Is the CCSD density matrix that of any state? The pyrylium ion (C₅H₅O⁺) with C3–H3 and C4–H4 at 1.3 Å, (10e, 10o)

The model geometry is planar C2v, with these bond lengths in Å: C1–C2, C1–C5 1.39; C2–C3, C4–C5 1.38; C3–O, C4–O 1.31; C1–H1 1.08; C2–H2, C5–H5 1.08; C3–H3, C4–H4 1.08. Angles: C5–C1–C2 119°, C3–C2–C1 118°, H2–C2–C1 122°, H3–C3–C2 124°. From there C3–H3 and C4–H4 are set to 1.3 Å, the pieces moving rigidly. H is the Coulomb Hamiltonian of 10 electrons in the 10 natural orbitals of a ¹A₁ CASSCF/6-31G solution, with 16 inner orbitals (10 a₁, 6 b₂) kept full. This finite model is defined by its integrals in double precision, and its lower bounds say nothing about the continuum.

Orbitals (C2v labels; main atomic weights):
1 (b₁): π(C–O); O 2p 49%, C3/C4 2p 31%
2 (a₁): σ(C3–H3, C4–H4); H3/H4 1s 39%, C3/C4 2p 38%
3 (b₂): σ(C3–H3, C4–H4); C3/C4 2p 44%, H3/H4 1s 42%
4 (b₁): π(C1–C2, C1–C5); C2/C5 2p 38%, C1 2p 34%
5 (a₂): π(C2–C3, C4–C5); C3/C4 2p 54%, C2/C5 2p 46%
6 (a₂): π*(C2–C3, C4–C5); C2/C5 2p 54%, C3/C4 2p 46%
7 (b₁): π*(C–O); C3/C4 2p 42%, C1 2p 35%
8 (a₁): σ*(C3–H3, C4–H4); H3/H4 1s 59%, C3/C4 2p 21%
9 (b₁): π*(C–C); C2/C5 2p 44%, C3/C4 2p 26%
10 (b₂): σ*(C3–H3, C4–H4); H3/H4 1s 56%, C3/C4 2p 26%

The determinant Φ with occupations |2222200000⟩ lies at −266.6718 hartree. E is H's lowest singlet eigenvalue, in millihartree (mEh) from there, and −E will be called the correlation energy. Which positivity conditions do the CCSD moments break, and does that take the CCSD energy below E?

Energy bounds are rounded outwards (lower ones down, upper ones up), and the Hartree–Fock, MP2, CCSD and CCSD(T) energies towards E. The bounds' gaps, and the percentages that follow, come from the printed numbers.

⟨H⟩ is linear in the one- and two-electron density matrices (the moments), so its minimum under conditions that every state obeys is a lower bound, here certified in interval arithmetic. The minimizing moments are called the optimum. With annihilators a, occupations n = a†a and their total N, ⟨B†B⟩ ≥ 0 for any linear combination B of monomials aa (D), a†a† (Q) or a†a (G). For aaa (T1) or a†aa (T2), the three-electron terms cancel in ⟨B†B + BB†⟩ ≥ 0. The moments are spin-invariant, and obey the sum rules ⟨X(N − 10)⟩ = ⟨XS_z⟩ = 0 for X = 1 or a†a.

Full CI (4,956 ¹A₁ functions) gives a state Ψ with the leading weights |2222200000⟩ 0.870, |2222020000⟩ 0.018, |2112200101⟩ 0.014, |2221111000⟩ 0.014, |2220202000⟩ 0.013, |1222110010⟩ 0.0070. Ψ proves E ≤ −129.157 and is numerically exact, so a lower bound's gap to that is its own slack. MP2, CCSD (iterated from the CISD amplitudes) and CCSD(T) are floating-point values for the same H, on the restricted Hartree–Fock solution that Φ relaxes to. Its HOMO–LUMO gap is 0.48 hartree. In mEh from Φ, it lies at −1.720, MP2 at −83.703, CCSD at −127.291 and CCSD(T) at −128.761.

The CCSD moments are symmetrized matrix elements between its left (Λ) and right states. They obey the sum rules and give its energy, but since the two states differ, squares need not be positive. Like the optima, they are uncertified. In this selection, n with no arrow counts both spins, and S is an orbital's spin.
rounded mean of | Ψ | CCSD | DQG+T1+T2 | DQG
n₁ | 1.965 | 1.966 | 1.964 | 1.953
n₂ | 1.963 | 1.963 | 1.962 | 1.959
n₃ | 1.963 | 1.963 | 1.962 | 1.958
n₄ | 1.929 | 1.933 | 1.926 | 1.909
n₅ | 1.908 | 1.912 | 1.905 | 1.884
n₆ | 0.083 | 0.080 | 0.086 | 0.102
n₇ | 0.080 | 0.075 | 0.083 | 0.104
n₈ | 0.037 | 0.037 | 0.038 | 0.041
n₉ | 0.037 | 0.035 | 0.038 | 0.050
n₁₀ | 0.036 | 0.036 | 0.036 | 0.041
a†₆↑a†₆↓a₅↓a₅↑ | −0.136 | −0.136 | −0.137 | −0.143
a†₇↑a†₇↓a₄↓a₄↑ | −0.117 | −0.115 | −0.117 | −0.140
a†₈↑a†₈↓a₂↓a₂↑ | −0.065 | −0.065 | −0.065 | −0.068
S₅·S₇ | −0.013 | −0.012 | −0.013 | −0.023
S₄·S₆ | −0.012 | −0.011 | −0.012 | −0.017

An eigenvalue is the least value of a condition's mean square over B with coefficients of norm 1. For the CCSD moments:
condition | eigenvalue | its operator B
D | −0.00028 | 0.75 a₆↓a₆↑ − 0.45 a₇↓a₇↑ − 0.32 a₉↓a₇↑ + 0.32 a₉↑a₇↓ − 0.11 a₈↓a₈↑ + …
Q | −0.00026 | 0.73 a†₄↑a†₄↓ − 0.48 a†₅↑a†₅↓ − 0.27 a†₁↑a†₄↓ + 0.27 a†₁↓a†₄↑ + 0.26 a†₁↑a†₁↓ + …
G | −0.00028 | 0.43 a†₄↑a₇↑ + 0.43 a†₄↓a₇↓ − 0.39 a†₅↑a₆↑ − 0.39 a†₅↓a₆↓ − 0.21 a†₁↑a₇↑ + …
T1 | above −10⁻⁵ | –
T2 | −0.00015 | 0.41 n₆↑a₅↑ − 0.25 n₅↓a₅↑ + 0.24 n₇↑a₅↑ + 0.22 n₉↑a₅↑ − 0.21 a†₁↓a₅↓a₁↑ + …

CCSD violates D, for example on orbitals 4 [π(C1–C2, C1–C5)], 5 [π(C2–C3, C4–C5)], 6 [π*(C2–C3, C4–C5)], 7 [π*(C–O)] and 9 [π*(C–C)]. Take B₁ = a₅↑a₄↑, B₂ = a₇↑a₆↑ and B₃ = a₉↑a₆↑.
rounded mean of | Ψ | CCSD
B₁†B₁ = n₄↑n₅↑ | 0.92405 | 0.92631
B₂†B₂ = n₆↑n₇↑ | 0.00569 | 0.00381
B₃†B₃ = n₆↑n₉↑ | 0.00097 | 0.00034
B₁†B₂ = a†₄↑a†₅↑a₇↑a₆↑ | 0.06280 | 0.05911
B₁†B₃ = a†₄↑a†₅↑a₉↑a₆↑ | 0.01070 | 0.01063
B₂†B₃ = n₆↑a†₇↑a₉↑ | 0.00059 | 0.00049
For B = B₁ − 13B₂ − 8B₃, the last column gives ⟨B†B⟩ = 0.92631 + 169×0.00381 + 64×0.00034 − 26×0.05911 − 16×0.01063 + 208×0.00049 = −0.01306, against 0.26646 in Ψ.

CCSD violates Q, for example on orbitals 4 [π(C1–C2, C1–C5)], 5 [π(C2–C3, C4–C5)], 6 [π*(C2–C3, C4–C5)], 7 [π*(C–O)] and 9 [π*(C–C)]. Take B₁ = a†₆↑a†₉↑, B₂ = a†₆↑a†₇↑ and B₃ = a†₄↑a†₅↑.
rounded mean of | Ψ | CCSD
B₁†B₁ = (1−n₆↑)(1−n₉↑) = 1 − n₆↑ − n₉↑ + n₆↑n₉↑ | 0.94092 | 0.94274
B₂†B₂ = (1−n₆↑)(1−n₇↑) = 1 − n₆↑ − n₇↑ + n₆↑n₇↑ | 0.92410 | 0.92635
B₃†B₃ = (1−n₄↑)(1−n₅↑) = 1 − n₄↑ − n₅↑ + n₄↑n₅↑ | 0.00568 | 0.00382
B₁†B₂ = −(1 − n₆↑)a†₇↑a₉↑ | 0.00059 | 0.00047
B₁†B₃ = a₉↑a₆↑a†₄↑a†₅↑ = a†₄↑a†₅↑a₉↑a₆↑ | 0.01070 | 0.01063
B₂†B₃ = a₇↑a₆↑a†₄↑a†₅↑ = a†₄↑a†₅↑a₇↑a₆↑ | 0.06280 | 0.05911
For B = B₁ + 4B₂ − 61B₃, the last column gives ⟨B†B⟩ = 0.94274 + 16×0.92635 + 3721×0.00382 + 8×0.00047 − 122×0.01063 − 488×0.05911 = −0.16022, against 4.91472 in Ψ.

The lower bounds L are:
conditions | L | gap over −E | seconds
DQ | −2299.377 | 1680% | 0.2
DQG | −153.617 | 19% | 0.3
DQG+T1 | −136.145 | 5.4% | 0.9
DQG+T1+T2 | −130.184 | 0.80% | 7.5
Each comes with an identity ⟨H⟩ − L = a sum of squares, which holds for any moments that obey the sum rules. Split by condition, the certificates found give, in mEh:
certificate | moments | D | Q | G | T1 | T2 | rounding | ⟨H⟩ − L
DQ | Ψ | 1076.294 | 1093.924 | – | – | – | 0.002 | 2170.220
DQ | CCSD | 1077.560 | 1094.526 | – | – | – | 0.000 | 2172.086
DQG | Ψ | 3.830 | 3.742 | 16.887 | – | – | 0.001 | 24.460
DQG | CCSD | 3.809 | 3.898 | 18.619 | – | – | 0.000 | 26.326
DQG+T1 | Ψ | 0.286 | 0.304 | 2.599 | 3.798 | – | 0.001 | 6.988
DQG+T1 | CCSD | 0.371 | 0.390 | 3.936 | 4.157 | – | 0.000 | 8.854
DQG+T1+T2 | Ψ | 0.043 | 0.035 | 0.206 | 0.103 | 0.639 | 0.001 | 1.027
DQG+T1+T2 | CCSD | 0.074 | 0.091 | 0.561 | 0.125 | 2.042 | 0.000 | 2.893

CCSD is at least 1.866 mEh above E (about 1.4% of −E), although no state has its moments. CCSD(T) is at least 0.396 mEh above E (about 0.31% of −E). MP2 is at least 45.454 mEh above E (about 35% of −E).